Anharmonic zero-point energy of AsCl₂

In dimensionless normal coordinates q ∈ ℝ³, without rotational and Coriolis terms, model AsCl₂ by H = Σωᵢ(pᵢ² + qᵢ²)/2 + V₃ + V₄ + 0.004Σqᵢ⁶, with pᵢ = −i∂ᵢ. In cm⁻¹, ω₁ = 410 (As–Cl stretch), ω₂ = 386 (As–Cl stretch) and ω₃ = 156 (bend), and

V₃ = −11q₁³ − 5.1q₁²q₃ − 39q₁q₂² + 2.3q₁q₃² − 3.3q₃³,
V₄ = 0.38q₁⁴ + 3.2q₁²q₂² − 0.55q₁²q₃² + 0.6q₂⁴ − 1.2q₂²q₃² + 0.19q₃⁴.

These are the leading terms, rounded, of a fit to B3LYP/def2-TZVPP gradients, and the sextic wall is added by hand. Bound the lowest eigenvalue E. All claims are about this model, not about experiment.

Bounds, including any figure marked "at least", are rounded outwards (lower ones down, upper ones up), and the threshold for t is rounded up. Widths and percentages come from the printed numbers.

The wall is needed. Without it, the potential along q = t(0, 1, 1) is 271t² − 3.3t³ − 0.41t⁴, negative beyond t = 22.0, so a wave packet moved out there has arbitrarily low energy.

The harmonic ground state has energy 476, plus ¾(0.38 + 0.6 + 0.19) + ¼(3.2 − 0.55 − 1.2) = 1.24 from V₄ and 0.0225 from the wall. So E ≤ 477.2625. At second order, V₃'s mean slopes lower this by 34.85²/820 + 7.5²/312 = 1.661, and its three-quantum states by 0.421 (0.322 from q₁q₂²). The result, 475.181, is no bound.

For polynomials Wᵢ(q), ‖(∂ᵢ + Wᵢ)ψ‖² ≥ 0 says that pᵢ² ≥ ∂ᵢWᵢ − Wᵢ². So E ≥ L if the potential plus Σωᵢ(∂ᵢWᵢ − Wᵢ²)/2 − L is a sum of squares. A semidefinite program finds W and Gram matrices of sizes 13 and 7, which are then made exact and checked. The slack is the distance from L to the best upper bound, 475.198, relative to the 2.06 by which the harmonic state lies above that.

terms in Wᵢ | coefficients | L | slack | time
linear | 7 | 368.8 | 5160% | 80 ms
linear, and qᵢ², qᵢ³ | 12 | 443.7 | 1530% | 100 ms
any quadratic (without qᵢ³) | 17 | 470.9 | 209% | 100 ms
cubic in qᵢ and one other mode | 30 | 475.00 | 9.6% | 90 ms
any cubic | 33 | 475.00 | 9.6% | 100 ms

Ritz's method gives E ≤ 475.611 with up to 2 quanta (10 states) and 475.198 with up to 4 quanta (35 states). Up to 14 quanta change none of these digits.

The last certificate's largest terms are

W₁ ≈ 0.999q₁ − 0.057 − 0.031q₂² − 0.027q₁² − 0.008q₁q₃
W₂ ≈ q₂ − 0.067q₁q₂ + 0.003q₂q₃ + 0.001q₁²q₂ − 0.001q₂q₃²
W₃ ≈ q₃ − 0.028 − 0.021q₃² − 0.012q₁² − 0.008q₂²

To first order, −39q₁q₂² calls for 2·(−39)/1182 = −0.066 as the coefficient of q₁q₂ in W₂; the optimum has −0.067. The dual program is a relaxation: it minimizes the energy over moments of q that obey just these inequalities. The next table gives the fall in L when one Wᵢ alone is kept linear, and uncertified moments for linear W / cubic W / the best Ritz state.

mode | loss | ⟨q⟩ | ⟨q²⟩ | ⟨q⁴⟩
1 (410) | 26 | 0.034 / 0.085 / 0.085 | 0.627 / 0.510 / 0.510 | 24.17 / 0.67 / 0.78
2 (386) | 10 | 0 | 0.682 / 0.503 / 0.503 | 31.71 / 0.62 / 0.76
3 (156) | 4.8 | 0.040 / 0.049 / 0.049 | 0.664 / 0.505 / 0.505 | 35.58 / 0.76 / 0.77

Of the first row's slack, the second row (one-mode terms) removes 70%, and the fourth (those and pairs of modes) 99.81%. For this model of AsCl₂, 475.00 ≤ E ≤ 475.198, a width of 0.042% of E. The harmonic value 476 is too high by at least 0.80, and the second-order one is not excluded. With the wall raised from 0.004, the same methods give [475.13, 475.25] (width 0.12) at 0.012 and [475.27, 475.41] (width 0.14) at 0.04.

Gaps and ratios use the printed bounds unless stated. Intermediate decimals and uncertified values are each rounded from full precision, but the second-order result uses the printed terms. The final lower bound is the row 'any cubic', and needs its whole certificate, not just the terms printed.